Model of an ion on its second red and first blue sidebands with a Stark term: lowest level of a sector

A doublet (σz = ±1, σ₊ = σ₋† = |↑⟩⟨↓|) couples to an untruncated oscillator a. In units of a's quantum,
H = a†a + 1.5σz + 0.25σz a†a + 0.1(a²σ₊ + a†²σ₋) + 1.5(a†σ₊ + aσ₋).
Enclose the lowest energy E among the states that H connects to |0,↓⟩ (no quanta).

Bounds are rounded outwards (lower ones down, upper ones up). Gaps, misses and percentage errors come from the printed numbers.

a²σ₊ annihilates |0,↓⟩, and a†σ₊ and a†²σ₋ alternately generate |0,↓⟩, |1,↑⟩, |3,↓⟩, |4,↑⟩, |6,↓⟩, …. In this chain d(n) = ⟨n|H|n⟩ and β(n) = ⟨n−1|H|n⟩², counting sites from 0.
|3j,↓⟩: d(2j) = 3j − 1.5 − 0.25(3j) = 2.25j − 1.5, β(2j) = 0.01(3j)(3j−1).
|3j+1,↑⟩: d(2j+1) = (3j+1) + 1.5 + 0.25(3j+1) = 3.75j + 2.75, β(2j+1) = 2.25(3j+1).
Thus d = −1.5, 2.75, 0.75, 6.5, 3, 10.25, 5.25, 14, … and β = 0, 2.25, 0.06, 9, 0.3, 15.75, 0.72, 22.5, ….

For any weight q > 0, a link can lower the energy by at most qψ(n)² + (β/q)ψ(n−1)², by a completed square. So H ≥ diag R, with R(n) = d(n) − q(n) − β(n+1)/q(n+1) and q(0) = 0. The weights q(2j) = 0.2(3j) and q(2j+1) = 1.2(3j+1) give
R(2j) = 2.25j − 1.5 − 0.2(3j) − 1.875 = 1.65j − 3.375,
R(2j+1) = 3.75j + 2.75 − 1.2(3j+1) − 0.05(3j+2) = 1.45.
So R = −3.375, 1.45, −1.725, 1.45, −0.075, … and E ≥ R(0) = −3.375.

Now keep sites 0 to 3 exact. For the tail, q(2j) = 0.25(3j) and q(2j+1) = 1.2(3j+1) give
R(2j) = 2.25j − 1.5 − 0.25(3j) − 1.875 = 1.5j − 3.375,
R(2j+1) = 3.75j + 2.75 − 1.2(3j+1) − 0.04(3j+2) = 0.03j + 1.47.
Beyond site 3, R(n) ≥ R(4) = −0.375 ≥ x = −1.981, so there the pivots of H − x, eliminated inwards by p(n) = d(n) − x − β(n+1)/p(n+1), are at least q(n). From q(4) = 1.5, rounding down:
p(3): 8.481 − 0.3/1.5 → 8.281
p(2): 2.731 − 9/8.281 → 1.644
p(1): 4.731 − 0.06/1.644 → 4.694
p(0): 0.481 − 2.25/4.694 → 0.001
All are positive, so E ≥ −1.981. The state ψ = (50, −16, 2, −1) has Σψ² = 2761 and Σdψ² = −3750 + 704 + 3 + 6.5 = −3036.5, and the links subtract 2(800√2.25 + 32√0.06 + 2√9) ≥ 2427.6, so ⟨H⟩ ≤ (−3036.5 − 2427.6)/2761 ≤ −1.979.

The coupling lowers the level by S = d(0) − E ≈ 0.479. Each row is a separate certificate, whose pivots keep more digits than the worked ones.
last site kept | lower (pivots) | upper (chain cut there) | gap/S | time
1 | −1.9836 | −1.9760 | 0.016 | 3 ms
2 | −1.9826 | −1.9781 | 0.0094 | 3 ms
3 | −1.979447 | −1.979394 | 1.1e-4 | 3 ms
4 | −1.9794189 | −1.9794094 | 2.0e-5 | 3 ms
5 | −1.97941506 | −1.97941486 | 4.2e-7 | 3 ms
6 | −1.979414943 | −1.979414920 | 4.8e-8 | 3 ms

The bound −3.375 misses by 291% of S, of which 32% is ⟨R⟩ − R(0) and 68% the dropped squares. Uncertified, ⟨a†a⟩ ≈ 0.0996 and ⟨σz⟩ ≈ −0.815.

Second-order perturbation theory about site 0 gives −1.5 − 2.25/4.25 ≈ −2.0294, which is too low by 10% of S. Fourth order adds (2.25/4.25²)(2.25/4.25 − 0.06/2.25) ≈ 0.0626, and the sum, −1.9668, is too high by 2.6% of S.

With the couplings scaled by λ, new round weights, and the miss and S taken from each row's upper bound:
λ | bound from the least R | E | its miss/S
0.25 | −1.6875 | [−1.5329, −1.5328] | 472%
0.5 | −2.063 | [−1.629, −1.628] | 340%
1.5 | −6.000 | [−2.494, −2.493] | 353%
2 | −10.50 | [−3.40, −3.39] | 376%
3 | −21.75 | [−7.78, −7.77] | 223%